Counting the levels of a Coulomb, logarithmic and linear potential for bottomonium

In the continuum in three dimensions, H = −0.2∇² + V(r), in GeV and GeV⁻¹, for two quarks of mass 5, with V(r) = −0.25/r + 0.2 ln r + 0.1r. For E = 1.5, 1.3 and 1, limit the number N(ℓ) of levels below E with angular momentum ℓ, and the total Σ(2ℓ + 1)N(ℓ).

Limits and their constants are rounded outwards to the digits shown (lower ones down, upper ones up), before being turned into whole counts. The tables' limits and the percentages come from the printed numbers.

In t = ln r, N(ℓ) counts the levels of −d²/dt² − q below −λ², where λ = ℓ + ½ and q = r²(E − V)/0.2. At E = 1.5, q = 1.25r + 7.5r² − 0.5r³ − r² ln r, which peaks at r ≈ 6.9 and vanishes at 10.5. As q ≤ 109.49 ≤ 10.5², only ℓ ≤ 9 can count (Hardy). Each nodal interval needs its own share of ∫q₊^p dt, where q₊ = max(q, 0) (Bargmann for p = 1, otherwise Glaser–Martin–Grosse–Thirring):
∫q₊ dt ≈ 131.57, times 1/2, gives N ≤ 65.79/λ
∫q₊² dt ≈ 9641.6, times 3/16, gives N ≤ 1808/λ³
∫q₊⁴ dt ≈ 7.9543×10⁷, times 945/8192, gives N ≤ 9176000/λ⁷
∫√q₊ dt ≈ 19.988, times 2/π, gives N ≤ 12.73, as V is monotonic (Calogero–Cohn)
Solvable wells in t, with y ∝ r^b, give both limits. Morse's c + A(2y − y²) has ⌈(√A − √(λ² − c))/|b| − ½⌉ levels. A negative count means none. Interval arithmetic proves:
(a) Aimed at ℓ = 6, y = (r/6.5)^(3/2) allows q ≥ −34.26 + 140(2y − y²), so N ≥ ⌈7.388 − 2√(λ² + 34.26)/3⌉.
(b) Aimed at ℓ = 0, y = (r/6.9)² allows q ≥ −0.52 + 110(2y − y²), so N ≥ ⌈4.744 − √(λ² + 0.52)/2⌉.
(c) Aimed at ℓ = 0, y = (r/6.9)^(3/2) allows q ≤ 0.01 + 110(2y − y²), so N ≤ ⌈6.493 − 2√(λ² − 0.01)/3⌉.
The table has the three integral limits that depend on λ, which are to be rounded down, and the lettered ones, which are to be rounded up. Then come the range that all the limits prove, Calogero and Cohn's included, and the true N from a validated node count.
ℓ | p=1 | p=2 | p=4 | (a) | (b) | (c) | proved | N
0 | 131.6 | 14500 | 1180000000 | 3.47 | 4.30 | 6.17 | 5–7 | 6
1 | 43.9 | 536 | 538000 | 3.35 | 3.91 | 5.50 | 4–6 | 5
2 | 26.4 | 116 | 15100 | 3.14 | 3.44 | 4.83 | 4–5 | 5
3 | 18.8 | 42.2 | 1430 | 2.84 | 2.95 | 4.17 | 3–5 | 4
4 | 14.7 | 19.9 | 246 | 2.46 | 2.46 | 3.50 | 3–4 | 4
5 | 11.97 | 10.9 | 60.3 | 2.03 | 1.97 | 2.83 | 3 | 3
6 | 10.2 | 6.59 | 18.8 | 1.55 | 1.47 | 2.17 | 2–3 | 2
7 | 8.78 | 4.29 | 6.88 | 1.04 | 0.97 | 1.50 | 2 | 2
8 | 7.74 | 2.95 | 2.87 | 0.50 | 0.47 | 0.83 | 1 | 1
9 | 6.93 | 2.11 | 1.32 | −0.06 | −0.02 | 0.17 | 0–1 | 1
The total, 235, is bracketed by 5 + 12 + 20 + 21 + 27 + 33 + 26 + 30 + 17 = 191 and 7 + 18 + 25 + 35 + 36 + 33 + 39 + 30 + 17 + 19 = 259. For ℓ ≤ 9, Bargmann alone allows 1246, and all the integrals 601. Numerically, as λ rises from ½, N drops at λ ≈ 1.27, 2.95, 4.64, 6.32, 7.99 and 9.64. These have Σλ ≈ 32.81 and Σλ³ ≈ 1786, which are 50% and 99% of their Lieb–Thirring limits, 65.79 and 1808.

At E = 1.3, q = 1.25r + 6.5r² − 0.5r³ − r² ln r, which peaks at r ≈ 5.8 and vanishes at 8.91. As q ≤ 69.22 ≤ 8.5², only ℓ ≤ 7 can count. The integrals are about 84.287, 3897.06, 1.2841×10⁷ and 16.188, so N ≤ 42.15/λ, 730.7/λ³, 1482000/λ⁷ and 10.31.
(a) Aimed at ℓ = 5, y = (r/5.5)^(3/2) allows q ≥ −17.16 + 84(2y − y²), so N ≥ ⌈5.610 − 2√(λ² + 17.16)/3⌉.
(b) Aimed at ℓ = 0, y = (r/5.8)² allows q ≥ 69(2y − y²), so N ≥ ⌈3.653 − λ/2⌉.
(c) Aimed at ℓ = 0, y = (r/5.8)^(3/2) allows q ≤ 0.01 + 70(2y − y²), so N ≤ ⌈5.078 − 2√(λ² − 0.01)/3⌉.
ℓ | p=1 | p=2 | p=4 | (a) | (b) | (c) | proved | N
0 | 84.3 | 5850 | 190000000 | 2.82 | 3.40 | 4.76 | 4–5 | 5
1 | 28.1 | 217 | 86800 | 2.67 | 2.90 | 4.09 | 3–5 | 4
2 | 16.9 | 46.8 | 2430 | 2.38 | 2.40 | 3.42 | 3–4 | 4
3 | 12.1 | 17.1 | 231 | 1.99 | 1.90 | 2.75 | 2–3 | 3
4 | 9.37 | 8.02 | 39.7 | 1.53 | 1.40 | 2.08 | 2–3 | 2
5 | 7.67 | 4.40 | 9.74 | 1.01 | 0.90 | 1.42 | 2 | 2
6 | 6.49 | 2.67 | 3.03 | 0.47 | 0.40 | 0.75 | 1 | 1
7 | 5.62 | 1.74 | 1.12 | −0.11 | −0.10 | 0.08 | 0–1 | 1
The total, 126, is bracketed by 4 + 9 + 15 + 14 + 18 + 22 + 13 = 95 and 5 + 15 + 20 + 21 + 27 + 22 + 13 + 15 = 138.

At E = 1, q = 1.25r + 5r² − 0.5r³ − r² ln r, which peaks at r ≈ 4.3 and vanishes at 6.60. As q ≤ 31.11 ≤ 6.5², only ℓ ≤ 5 can count. The integrals are about 39.024, 807.28, 536350 and 11.288, so N ≤ 19.52/λ, 151.4/λ³, 61880/λ⁷ and 7.19.
(a) Aimed at ℓ = 4, y = (r/4.3)^(3/2) allows q ≥ −9.95 + 41(2y − y²), so N ≥ ⌈3.768 − 2√(λ² + 9.95)/3⌉.
(b) Aimed at ℓ = 0, y = (r/3.8)^(3/2) allows q ≥ −1.67 + 28(2y − y²), so N ≥ ⌈3.027 − 2√(λ² + 1.67)/3⌉.
(c) Aimed at ℓ = 0, y = (r/4.3)^(3/2) allows q ≤ 0.01 + 32(2y − y²), so N ≤ ⌈3.272 − 2√(λ² − 0.01)/3⌉.
ℓ | p=1 | p=2 | p=4 | (a) | (b) | (c) | proved | N
0 | 39.1 | 1220 | 7930000 | 1.63 | 2.10 | 2.95 | 3 | 3
1 | 13.1 | 44.9 | 3630 | 1.43 | 1.70 | 2.28 | 2–3 | 3
2 | 7.81 | 9.69 | 102 | 1.08 | 1.15 | 1.61 | 2 | 2
3 | 5.58 | 3.54 | 9.62 | 0.62 | 0.53 | 0.94 | 1 | 1
4 | 4.34 | 1.67 | 1.66 | 0.10 | −0.10 | 0.28 | 1 | 1
5 | 3.55 | 0.91 | 0.41 | −0.46 | −0.74 | −0.39 | 0 | 0
The total, 38, is bracketed by 3 + 6 + 10 + 7 + 9 = 35 and 3 + 9 + 10 + 7 + 9 = 38.